Choosing moments to bound the energy of a ring of 5 sites in the Hubbard model

The five sites have one orbital each, and the five bonds are 1–2–3–4–5 and 1–5. The Hamiltonian is H = −t Σ hᵢⱼ + U Σ nᵢ↑nᵢ↓, where hᵢⱼ = Σσ (c†ᵢσ cⱼσ + h.c.) hops along a bond. Here t = 1 and U = 4, so energies are in units of t.

E₀ is the lowest energy of this finite lattice model with three electrons. Which of 10 families of constraints raise a lower bound on it most?

Bounds are rounded outwards (lower ones down, upper ones up), and in the table of candidates, shares between 1.5% and 2% are rounded down. Unless stated otherwise, gaps and percentages come from the printed numbers.

The one-electron levels are −2, −0.618 (twice) and 1.618 (twice), so three free electrons leave an open shell, with one in the two orbitals at −0.618, at a total of −4.62. With the interaction, the best determinant found gives E₀ ≤ −3.2517, and a numerical eigenvector of spin 1/2 over 50 determinants gives E₀ ≤ −3.6840. Their difference, 0.4323, serves as the correlation energy.

A ground state chosen with total Sᶻ = ½ makes the matrix ⟨A†B⟩ positive semidefinite for A, B in any list of operators, and has ⟨A†(Σnᵢ − 3)⟩ = ⟨A†(Sᶻ − ½)⟩ = 0, so the least ⟨H⟩ under these conditions is a lower bound. The first list has 1, cᵢσ, nᵢ, nᵢ↑nᵢ↓, cᵢ↑cᵢ↓, the spins Sᵢ and their adjoints. Operators that lead to an impossible sector are set to annihilate the state. Averaging over the 10 permutations of the sites that preserve H leaves 23 unknown moments, and the bound is −4.6181, which up to rounding is no better than dropping the interaction.

At site 1 the equations of motion are
  [c₁↑, H] = −c₂↑ − c₅↑ + 4n₁↓c₁↑,
  [n₁↓c₁↑, H] = 4n₁↓c₁↑ − (n₁↓c₂↑ − S⁻₁c₂↓ + c†₂↓c₁↑c₁↓) − (n₁↓c₅↑ − S⁻₁c₅↓ + c†₅↓c₁↑c₁↓).
They suggest some of these 10 candidates, each taken together with adjoints, spin-rotated images and i ↔ j:
- Hubbard operators: nᵢ↓cᵢ↑ on the 5 sites
- bond hops: c†ᵢσ cⱼσ′ on the 5 bonds
- bond pairs: cᵢσ cⱼσ′ on the 5 bonds
- spin-dressed electrons: Sᶻᵢcⱼ↑ + S⁻ᵢcⱼ↓ on the 5 bonds
- charge-dressed electrons: nᵢcⱼ↑ on the 5 bonds
- pair-dressed holes: c†ⱼ↓cᵢ↑cᵢ↓ on the 5 bonds
- spin-3/2 operators: S⁺ᵢcⱼ↓ on the 5 bonds
- spin-dressed Hubbard operators: Sᶻᵢ(nⱼ↓ − ½)cⱼ↑ + S⁻ᵢ(nⱼ↑ − ½)cⱼ↓ on the 5 bonds
- distant spin dressings: Sᶻᵢcₖ↑ + S⁻ᵢcₖ↓ on the 5 pairs i, k two bonds apart
- three-site density matrices: ρ ⪰ 0 on the 5 connected triples

Each round tries every candidate left. The table gives the share of the remaining gap that it closes, and the best is kept. A row ends when its family is kept. We stop after six rounds. Figures for sets whose bounds aren't printed use unrounded values.

candidate | round 1 | round 2 | round 3 | round 4 | round 5 | round 6
Hubbard operators | 50% | 40%
bond hops | 46% | 1% | 0% | 0.2% | 5% | 3%
bond pairs | 0% | 5% | 1.9% | 1% | 0% | 0%
spin-dressed electrons | 0% | 27% | 4% | 46%
charge-dressed electrons | 0% | 13% | 9% | 14% | 23%
pair-dressed holes | 33% | 15% | 1.7% | 8% | 22% | 18%
spin-3/2 operators | 0% | 3% | 1% | 4% | 19% | 21%
spin-dressed Hubbard operators | 0% | 15% | 5% | 18% | 18% | 16%
distant spin dressings | 0% | 1% | 24%
three-site density matrices | 65%

round | added | moments | largest block | seconds for the kept set | E₀ ≥ | gap/correlation energy
1 | three-site density matrices | 127 | 9 | 0.1 | −4.0104 | 76%
2 | Hubbard operators | 127 | 9 | 0.1 | −3.8792 | 45%
3 | distant spin dressings | 148 | 11 | 0.1 | −3.8332 | 35%
4 | spin-dressed electrons | 165 | 16 | 0.2 | −3.7641 | 19%
5 | charge-dressed electrons | 189 | 21 | 0.3 | −3.7460 | 14%
6 | spin-3/2 operators | 218 | 26 | 1.2 | −3.7332 | 11%

The spin-dressed electrons work together with the three-site density matrices: they raise the bound by under 0.001 in round 1, but by 0.089 in round 2. Once the three-site density matrices are in, the gain from bond hops falls from 0.434 to 0.004. Leaving one family out of the final set multiplies its gap by 1.56 (three-site density matrices), 3.0 (Hubbard operators), 3.1 (distant spin dressings), 2.4 (spin-dressed electrons), 1.32 (charge-dressed electrons) and 1.26 (spin-3/2 operators).

Here are some uncertified moments of the optima found, beside the symmetry-averaged trial state's.

moment | round 1 | round 2 | round 6 | trial state
⟨n₁↑n₁↓⟩ | 0.013 | 0.016 | 0.020 | 0.024
⟨h₁₂⟩ | 0.853 | 0.839 | 0.827 | 0.833
⟨S₁·S₂⟩ | −0.079 | −0.058 | −0.070 | −0.091

The mean occupations per one-electron orbital, each rounded on its own, are:

level | round 1 | round 2 | round 6 | trial state
−2.000 | 1.792 | 1.748 | 1.759 | 1.814
−0.618 | 0.589 | 0.609 | 0.587 | 0.549
1.618 | 0.015 | 0.017 | 0.034 | 0.044

With the multipliers checked in interval arithmetic, the families kept give −3.7332 ≤ E₀ ≤ −3.6840. For other values of U, here is the bracket with the first list and Hubbard operators, and the share of it that one more family closes.

U | −8 | −2 | 1 | 2 | 8 | 16
E₀ ≤ | −10.514 | −5.641 | −4.269 | −4.012 | −3.383 | −3.236
E₀ ≥ | −11.498 | −6.001 | −4.358 | −4.252 | −4.029 | −3.930
bond hops | 15% | 10% | 0% | 0% | 4% | 7%
bond pairs | 0% | 0% | 0% | 0% | 0% | 0%
spin-dressed electrons | 16% | 23% | 29% | 34% | 38% | 39%
charge-dressed electrons | 40% | 40% | 14% | 13% | 12% | 12%
pair-dressed holes | 22% | 16% | 4% | 3% | 2% | 1%
spin-3/2 operators | 29% | 34% | 0.4% | 4% | 7% | 5%
spin-dressed Hubbard operators | 12% | 1% | <0.1% | 6% | 16% | 23%
distant spin dressings | 6% | 15% | 41% | 40% | 21% | 13%
three-site density matrices | 70% | 66% | 58% | 60% | 54% | 58%